Sharing out the kinetic energy in H₆⁵⁺ as a piece of the body-centred cubic lattice

Nuclei 1–6, each of charge 1, are fixed at (0,1,0), (1,0,1), (1,2,1), (2,1,0), (2,1,2) and (3,2,1), in units of 2.5/√3. An electron in ℝ³, at distances r₁, …, r₆ from them, has H = −½Δ − 1/r₁ − … − 1/r₆ in atomic units. How well do fragments of fewer than 6 nuclei bound its ground energy E from below?

Bounds are rounded outwards (lower ones down, upper ones up). Gaps, and the percentages of them closed, come from the printed bounds.

The point group C₂ makes the sites within {1,6}, {2,5} and {3,4} equivalent. The distances are
site | to 1 | to 2 | to 3 | to 4 | to 5 | to 6
1 | 0 | 2.5 | 2.5 | 2.89 | 4.08 | 4.79
2 | 2.5 | 0 | 2.89 | 2.5 | 2.5 | 4.08
3 | 2.5 | 2.89 | 0 | 2.5 | 2.5 | 2.89

If H is an average of Hamiltonians with charges on fewer sites, E is at least the average of their ground energies, since H's ground state is a trial state for each of these fragments. If each fragment's weight is shared among its images under C₂, it's enough to match the total charges 2 on {1,6}, 2 on {2,5} and 2 on {3,4}. Single atoms do best with charge 6 each and the weights 1/3, 1/3 and 1/3, which gives E ≥ −18. For more sites, a search with linear programs picks weights, and charges in steps of 0.5. Beyond pairs it skips some sets of sites, favouring the most spread out. Pairs are certified in spheroidal coordinates, larger fragments by Birman–Schwinger.

With nearest-neighbour pairs:
−½Δ − 3/r₁ − 3/r₃ (sites 2.5 apart) ≥ −5.735, weight 2/3
−½Δ − 3/r₂ − 3/r₅ (sites 2.5 apart) ≥ −5.735, weight 1/3
The charges add up: (2/3)(3) = 2 on {1,6}; (1/3)(6) = 2 on {2,5}; (2/3)(3) = 2 on {3,4}. So E ≥ −(2/3)(5.735) − (1/3)(5.735) ≥ −5.735.

With all pairs:
−½Δ − 3/r₁ − 3/r₅ (sites 4.08 apart) ≥ −5.237, weight 2/3
−½Δ − 3/r₃ − 3/r₄ (sites 2.5 apart) ≥ −5.735, weight 1/3
The charges add up: (2/3)(3) = 2 on {1,6}; (2/3)(3) = 2 on {2,5}; (1/3)(6) = 2 on {3,4}. So E ≥ −(2/3)(5.237) − (1/3)(5.735) ≥ −5.403.

With triples:
−½Δ − 2/r₁ − 2/r₄ − 2/r₅ (sites 2.89, 4.08, 2.89 apart) ≥ −3.433, weight 1
Its images average to H, so E ≥ −3.433.

With quadruples:
−½Δ − 1.5/r₁ − 1.5/r₂ − 1.5/r₅ − 1.5/r₆ (sites 2.5, 4.08, 4.79, 2.5, 4.08, 2.5 apart) ≥ −2.857, weight 1/3
−½Δ − 1.5/r₁ − 1.5/r₃ − 1.5/r₄ − 1.5/r₅ (sites 2.5, 2.89, 4.08, 2.5, 2.5, 2.89 apart) ≥ −3.095, weight 2/3
The charges add up: (1/3)(3) + (2/3)(1.5) = 2 on {1,6}; (1/3)(3) + (2/3)(1.5) = 2 on {2,5}; (2/3)(3) = 2 on {3,4}. So E ≥ −(1/3)(2.857) − (2/3)(3.095) ≥ −3.016.

All 6 nuclei together, with 10 Sturmian shells each, give −2.6971 ≤ E ≤ −2.6891 in 2.2 s. Gaps are measured from −2.6891.
fragments | site sets tried | lower | gap/(−E) | previous gap closed | added time
atoms | 3 | −18 | 569% | – | –
nearest-neighbour pairs | 5 | −5.735 | 113% | 80% | 0.1 s
all pairs | 9 | −5.403 | 101% | 11% | 0.2 s
triples | 8 | −3.433 | 28% | 73% | 8.7 s
quadruples | 8 | −3.016 | 12% | 56% | 12 s

By weight, the chosen pairs are 3.55 apart, against 2.97 over all 15 pairs. Searching again without one pair and its equivalents takes −5.403 to −5.412 for {1,5} and −5.412 for {3,4}. The pair bound lets each fragment choose its own state, with these uncertified moments:
state | ⟨−½Δ⟩ | ⟨1/r⟩ at 1,6 | ⟨1/r⟩ at 2,5 | ⟨1/r⟩ at 3,4
{1,5}, charges 3, 3 | 4.49 | 1.62 | 1.62 | –
{3,4}, charges 3, 3 | 4.33 | – | – | 1.68
all 6 | 0.50 | 0.411 | 0.539 | 0.646
On average they pay 4.44 of kinetic energy for 9.84 of attraction, where the real state pays 0.50 for 3.2.

The nuclei repel by at least 5.284, so the −5.735 from nearest-neighbour pairs, unlike the atoms' bound, puts this geometry above −0.5, the energy of hydrogen and 5 distant bare nuclei.